An exciton on an ionized donor in a trap: a moment bootstrap for the energy, and which identities to add

Particles 1 and 2 move with masses 1 and 1 and charges −1 and 1, around a fixed particle 3 of charge 1. The distances of 1 and 2 from 3 are a and b, and from each other u. Throughout, ∇² stands for Σ∇ᵢ²/mᵢ and ∇f·∇g for Σ∇ᵢf·∇ᵢg/mᵢ, summed over the moving particles. Harmonic traps of frequencies 0.5 and 1 pull 1 and 2 towards 3. E is the ground-state energy. In units with ħ = 1, in which the Coulomb energy of unit charges at unit distance is 1,
  H = −∇²/2 + V, with V = −1/a + 1/b − 1/u + a²/8 + b²/2.
A large variational calculation gives E ≈ 1.42952 (computed). The task is to prove a lower bound without a basis set.

The configurations are |a − b| ≤ u ≤ a + b. The cosines of the triangle's angles at 1, 2 and 3 are c₁ = (a² + u² − b²)/(2au), c₂ = (b² + u² − a²)/(2bu) and c = (a² + b² − u²)/(2ab). The lowest state is unique and has no nodes, so it is a function of a, b and u. With Δ = ∇²,
  |∇a|² = 1, |∇b|² = 1, |∇u|² = 2, ∇a·∇b = 0, ∇a·∇u = c₁, ∇b·∇u = c₂, Δa = 2/a, Δb = 2/b, Δu = 4/u.

Let ψ be the lowest state, ⟨X⟩ the mean of X with weight |ψ|², and g = ∇ ln ψ. For any function f, ⟨f(H − E)⟩ = 0, which after integrating by parts reads
  ⟨f|g|²/2 + f(V − E) − Δf/4⟩ = 0.
For any vector field Y, integrating by parts gives
  ⟨Y·g + div Y/2⟩ = 0,
where div(h∇v) = ∇h·∇v + hΔv. Here Y and ∇f must stay bounded near the charges, have no jumps, and grow at most like a power, so that no boundary term is left. The bootstrap keeps a few of these identities, forgets that they come from a wave function, and allows any probability distribution of the configuration and of g that satisfies them. The bound is the lowest energy of any allowed distribution. An identity that this distribution already satisfies can't improve it alone. One that it violates may not either, if other distributions tie with it. To prove a bound, add the identities with multipliers, so that f and Y become sums, and κ multiplies the virial theorem, ⟨|g|²/2 − V′/2⟩ = 0, where V′ is the derivative of V with respect to a dilation, which multiplies each term by its degree in length. Completing the square in g gives
  ⟨f(V − E) − κV′/2 − Δf/4 + div Y/2 − |Y|²/(2(f + κ))⟩ ≤ 0, provided that f ≥ 0 and f + κ ≥ 0.
So if the function in these brackets is nowhere negative with E₀ in place of E, then (E − E₀)⟨f⟩ ≥ 0, and E ≥ E₀. “Proved” means that this was verified rigorously for all configurations by Bernstein subdivision. Proved bounds are rounded down, and the gaps and their percentages come from the bounds and E as printed. Limits are for ε → 0⁺, and a vanishing probability can still add to a mean that is large there. The distributions are rounded, so they meet even the kept identities only to within about 3% of their terms.

Each round scans a list of 28 simple identities for single additions, taking each f with its matching Y. It also looks for groups, by adding all the identities up to some degree and, if they gain, dropping the least useful in turn. It sets aside additions that gain too little, are numerically doubtful, or would bring more than 8 new identities or 20 in all. Of the rest it keeps the one with the largest estimate of ln(old gap/new gap)/(n + 1), even if another has a better bound. Here n is the number of identities added, and the gap is to the computed E. Any other additions shown are picked afterwards, and only if their bounds are worse and don't nearly tie. The tests on the distributions also come afterwards, and play no part in the choice.

Start with (1), (2), (3) and (4):
  (1) f = 1: ⟨|g|²⟩/2 − ⟨1/a⟩ + ⟨1/b⟩ − ⟨1/u⟩ + ⟨a²⟩/8 + ⟨b²⟩/2 − E = 0.
  (2) Y = ∇a: ⟨∇a·g⟩ + ⟨1/a⟩ = 0.
  (3) Y = ∇b: ⟨∇b·g⟩ + ⟨1/b⟩ = 0.
  (4) Y = ∇u: ⟨∇u·g⟩ + 2⟨1/u⟩ = 0.
With f = 1 and Y = 1.1∇a + 0.4∇b + 0.5∇u, E ≥ 0.39 is proved, which leaves a gap of 1.0 to the computed E.
The allowed distribution with the lowest energy is about this one (computed), which no wave function has:
  probability 1 at a = 0.64, b = 1.12, u = 1.76 (in line on opposite sides of 3), with g = −1.1∇a − 0.4∇b − 0.5∇u
  probability 0.66ε at a = 1, b = 1 + ε, u = ε (particles 1 and 2 together), with g = −1.1∇a − 0.4∇b − 0.5∇u

Round 1. Some of the candidate identities, tested on this distribution with E = 0.39:
  (5) Y = a∇b: ⟨a∇b·g⟩ + ⟨a/b⟩ = 0.
    Here the left side is −0.576 + 0.571 ≈ −0.005.
  (6) The virial theorem, from ⟨[H, G]⟩ = 0 for the generator G of dilations: ⟨|g|²⟩/2 − ⟨1/a⟩/2 + ⟨1/b⟩/2 − ⟨1/u⟩/2 − ⟨a²⟩/8 − ⟨b²⟩/2 = 0.
    Here the left side is 1.69 − 0.78 + 0.45 − 0.61 − 0.05 − 0.63 ≈ 0.07.
  (7) Y = u∇u: ⟨u∇u·g⟩ + 3 = 0.
    Here the left side is −4.40 + 3.00 ≈ −1.40.
  (8) Y = b∇b: ⟨b∇b·g⟩ + 3/2 = 0.
    Here the left side is −1.01 + 1.50 ≈ 0.49.
  (9) f = b: ⟨b|g|²⟩/2 − ⟨1/b⟩/2 + 1 − ⟨b/a⟩ − ⟨b/u⟩ + ⟨a²b⟩/8 + ⟨b³⟩/2 − E⟨b⟩ = 0.
    Here the left side is 1.89 − 0.45 + 1.00 − 1.75 − 1.30 + 0.06 + 0.70 − 0.44 ≈ −0.29.
  (10) Y = b∇a: ⟨b∇a·g⟩ + ⟨b/a⟩ = 0.
    Here the left side is −1.79 + 1.75 ≈ −0.04.
  (11) Y = b∇u: ⟨b∇u·g⟩ + 2⟨b/u⟩ + ⟨c₂⟩/2 = 0.
    Here the left side is −2.80 + 2.59 + 0.50 ≈ 0.29.
Adding identities to those kept so far would give (computed):
  (5): no gain (meaning under about 1% of what is left to gain)
  (6): no gain
  (7) and (8): E ≥ 1.13
  (8), (9), (10) and (11): E ≥ 0.91
  (7): E ≥ 0.59
  (8): E ≥ 0.90
Keep (7) and (8). With f = 1 and Y = 1.16∇a + (1.09b − 0.48)∇b + (0.51 − 0.17u)∇u, E ≥ 1.12 is proved, which leaves a gap of 0.31.
The allowed distribution with the lowest energy is about this one (computed), which no wave function has:
  probability 0.814 at a = 0.66, b = 1.11, u = 1.57 (123° apart as seen from 3), with g = −1.16∇a − 0.73∇b − 0.24∇u
  probability 0.14 at a = 0.99, b = 0.72, u = 0.27 (in line on the same side of 3), with g = −1.16∇a − 0.3∇b − 0.464∇u
  probability 0.046 at a = 2.1, b = 3.7, u = 1.6 (in line on the same side of 3), with g = −1.16∇a − 3.55∇b − 0.24∇u

Round 2. Some of the candidate identities, tested on this distribution with E = 1.12:
  (9) as above.
    Here the left side is 2.68 − 0.47 + 1.00 − 1.55 − 1.06 + 0.16 + 1.75 − 1.32 ≈ 1.19.
  (10) as above.
    Here the left side is −1.54 + 1.55 ≈ 0.01.
  (11) as above.
    Here the left side is −2.56 + 2.11 + 0.33 ≈ −0.12.
  (12) Y = a∇a: ⟨a∇a·g⟩ + 3/2 = 0.
    Here the left side is −1.04 + 1.50 ≈ 0.46.
  (6) as above.
    Here the left side is 1.66 − 0.70 + 0.47 − 0.53 − 0.09 − 0.85 ≈ −0.04.
  (5) as above.
    Here the left side is −0.856 + 0.703 ≈ −0.153.
  (13) Y = a∇u: ⟨a∇u·g⟩ + 2⟨a/u⟩ + ⟨c₁⟩/2 = 0.
    Here the left side is −1.65 + 1.83 + 0.37 ≈ 0.55.
  (14) f = a: ⟨a|g|²⟩/2 − ⟨1/a⟩/2 − 1 + ⟨a/b⟩ − ⟨a/u⟩ + ⟨a³⟩/8 + ⟨ab²⟩/2 − E⟨a⟩ = 0.
    Here the left side is 1.66 − 0.70 − 1.00 + 0.70 − 0.92 + 0.10 + 1.03 − 0.87 ≈ 0.00.
Adding identities to those kept so far would give (computed):
  (6): no gain
  (5): no gain
  (9), (10) and (11): E ≥ 1.16
  (9), (10), (11), (12) and (13): E ≥ 1.31
  (5), (12), (13) and (14): E ≥ 1.26
Keep (9), (10), (11), (12) and (13). Leaving one of them out would give, for example (computed):
  (9), (10), (11) and (12) alone: E ≥ 1.24
  (9), (10), (11) and (13) alone: E ≥ 1.23
With f = 1 + 0.08b and Y = (1.002 + 0.26a + 0.08b)∇a + (1.33b − 0.71)∇b + (0.5 + 0.1a − 0.06b − 0.13u)∇u, E ≥ 1.309 is proved, which leaves a gap of 0.12.
One more round was tried, but did not end in a better proved bound.

With 11 identities, the gap is 12% of the first one.